Sharing out the kinetic energy in H₈⁷⁺ as a piece of the triangular lattice

Nuclei 1–8, each of charge 1, are fixed in the xy plane at (0,0), (0,2), (1,1), (2,2), (4,2), (5,1), (6,0) and (6,2), with x in units of 0.25 and y in units of 0.25√3. An electron in ℝ³, at distances r₁, …, r₈ from them, has H = −½Δ − 1/r₁ − … − 1/r₈ in atomic units. How well do fragments of fewer than 8 nuclei bound its ground energy E from below?

Bounds are rounded outwards (lower ones down, upper ones up). Gaps, and the percentages of them closed, come from the printed bounds.

The point group C₂v makes the sites within {1,7}, {2,8}, {3,6} and {4,5} equivalent. The distances are
site | to 1 | to 2 | to 3 | to 4 | to 5 | to 6 | to 7 | to 8
1 | 0 | 0.866 | 0.5 | 1 | 1.32 | 1.32 | 1.5 | 1.73
2 | 0.866 | 0 | 0.5 | 0.5 | 1 | 1.32 | 1.73 | 1.5
3 | 0.5 | 0.5 | 0 | 0.5 | 0.866 | 1 | 1.32 | 1.32
4 | 1 | 0.5 | 0.5 | 0 | 0.5 | 0.866 | 1.32 | 1

If H is an average of Hamiltonians with charges on fewer sites, E is at least the average of their ground energies, since H's ground state is a trial state for each of these fragments. If each fragment's weight is shared among its images under C₂v, it's enough to match the total charges 2 on {1,7}, 2 on {2,8}, 2 on {3,6} and 2 on {4,5}. Single atoms do best with charge 8 each and the weights 1/4, 1/4, 1/4 and 1/4, which gives E ≥ −32. For more sites, a search with linear programs picks weights, and charges in steps of 0.5. Beyond pairs it skips some sets of sites, favouring the most spread out. Pairs are certified in spheroidal coordinates, larger fragments by Birman–Schwinger.

With nearest-neighbour pairs:
−½Δ − 4/r₁ − 4/r₃ (sites 0.5 apart) ≥ −17.65, weight 1/2
−½Δ − 4/r₂ − 4/r₄ (sites 0.5 apart) ≥ −17.65, weight 1/2
The charges add up: (1/2)(4) = 2 on {1,7}; (1/2)(4) = 2 on {2,8}; (1/2)(4) = 2 on {3,6}; (1/2)(4) = 2 on {4,5}. So E ≥ −(1/2)(17.65) − (1/2)(17.65) ≥ −17.65.

With all pairs:
−½Δ − 4/r₁ − 4/r₅ (sites 1.32 apart) ≥ −11.35, weight 1/2
−½Δ − 4/r₂ − 4/r₆ (sites 1.32 apart) ≥ −11.35, weight 1/2
The charges add up: (1/2)(4) = 2 on {1,7}; (1/2)(4) = 2 on {2,8}; (1/2)(4) = 2 on {3,6}; (1/2)(4) = 2 on {4,5}. So E ≥ −(1/2)(11.35) − (1/2)(11.35) ≥ −11.35.

With triples:
−½Δ − 3/r₁ − 2.5/r₄ − 3/r₆ (sites 1, 1.32, 0.866 apart) ≥ −10.72, weight 1/9
−½Δ − 3/r₁ − 2.5/r₄ − 3/r₈ (sites 1, 1.73, 1 apart) ≥ −9.82, weight 5/9
−½Δ − 2/r₂ − 2/r₃ − 3/r₆ (sites 0.5, 1.32, 1 apart) ≥ −8.92, weight 1/6
−½Δ − 2/r₃ − 2/r₄ − 3/r₆ (sites 0.5, 1, 0.866 apart) ≥ −9.83, weight 1/6
The charges add up: (1/9)(3) + (5/9)(3) = 2 on {1,7}; (5/9)(3) + (1/6)(2) = 2 on {2,8}; (1/9)(3) + (1/6)(5) + (1/6)(5) = 2 on {3,6}; (1/9)(2.5) + (5/9)(2.5) + (1/6)(2) = 2 on {4,5}. So E ≥ −(1/9)(10.72) − (5/9)(9.82) − (1/6)(8.92) − (1/6)(9.83) ≥ −9.78.

With quadruples:
−½Δ − 2/r₁ − 2.5/r₂ − 2.5/r₅ − 2.5/r₇ (sites 0.866, 1.32, 1.5, 1, 1.73, 1 apart) ≥ −10.43, weight 56/263
−½Δ − 2/r₁ − 2.5/r₂ − 2/r₅ − 2/r₈ (sites 0.866, 1.32, 1.73, 1, 1.5, 0.5 apart) ≥ −9.74, weight 12/263
−½Δ − 2/r₁ − 1.5/r₄ − 1.5/r₅ − 1.5/r₆ (sites 1, 1.32, 1.32, 0.5, 0.866, 0.5 apart) ≥ −7.75, weight 60/263
−½Δ − 2.5/r₁ − 2/r₄ − 1.5/r₅ − 2/r₆ ≥ −10.18, weight 52/263
−½Δ − 2/r₂ − 2/r₃ − 2/r₆ − 2/r₈ (sites 0.5, 1.32, 1.5, 1, 1.32, 0.5 apart) ≥ −9.63, weight 83/263
The charges add up: (56/263)(4.5) + (12/263)(2) + (60/263)(2) + (52/263)(2.5) = 2 on {1,7}; (56/263)(2.5) + (12/263)(4.5) + (83/263)(4) = 2 on {2,8}; (60/263)(1.5) + (52/263)(2) + (83/263)(4) = 2 on {3,6}; (56/263)(2.5) + (12/263)(2) + (60/263)(3) + (52/263)(3.5) = 2 on {4,5}. So E ≥ −(56/263)(10.43) − (12/263)(9.74) − (60/263)(7.75) − (52/263)(10.18) − (83/263)(9.63) ≥ −9.49.

All 8 nuclei together, with 11 Sturmian shells each, give −9.0896 ≤ E ≤ −9.0844 in 1.7 s. Gaps are measured from −9.0844.
fragments | site sets tried | lower | gap/(−E) | previous gap closed | added time
atoms | 4 | −32 | 252% | – | –
nearest-neighbour pairs | 5 | −17.65 | 94% | 63% | 60 ms
all pairs | 16 | −11.35 | 25% | 74% | 0.3 s
triples | 17 | −9.78 | 7.7% | 69% | 23 s
quadruples | 13 | −9.49 | 4.5% | 42% | 26 s

By weight, the chosen pairs are 1.32 apart, against 0.977 over all 28 pairs. Searching again without one pair and its equivalents takes −11.35 to −12.02 for {1,5} and −11.58 for {2,6}. The pair bound lets each fragment choose its own state, with these uncertified moments:
state | ⟨−½Δ⟩ | ⟨1/r⟩ at 1,7 | ⟨1/r⟩ at 2,8 | ⟨1/r⟩ at 3,6 | ⟨1/r⟩ at 4,5
{1,5}, charges 4, 4 | 7.14 | 2.31 | – | – | 2.31
{2,6}, charges 4, 4 | 7.14 | – | 2.31 | 2.31 | –
all 8 | 2.8 | 1.05 | 1.33 | 1.66 | 1.90
On average they pay 7.14 of kinetic energy for 18.5 of attraction, where the real state pays 2.8 for 11.9.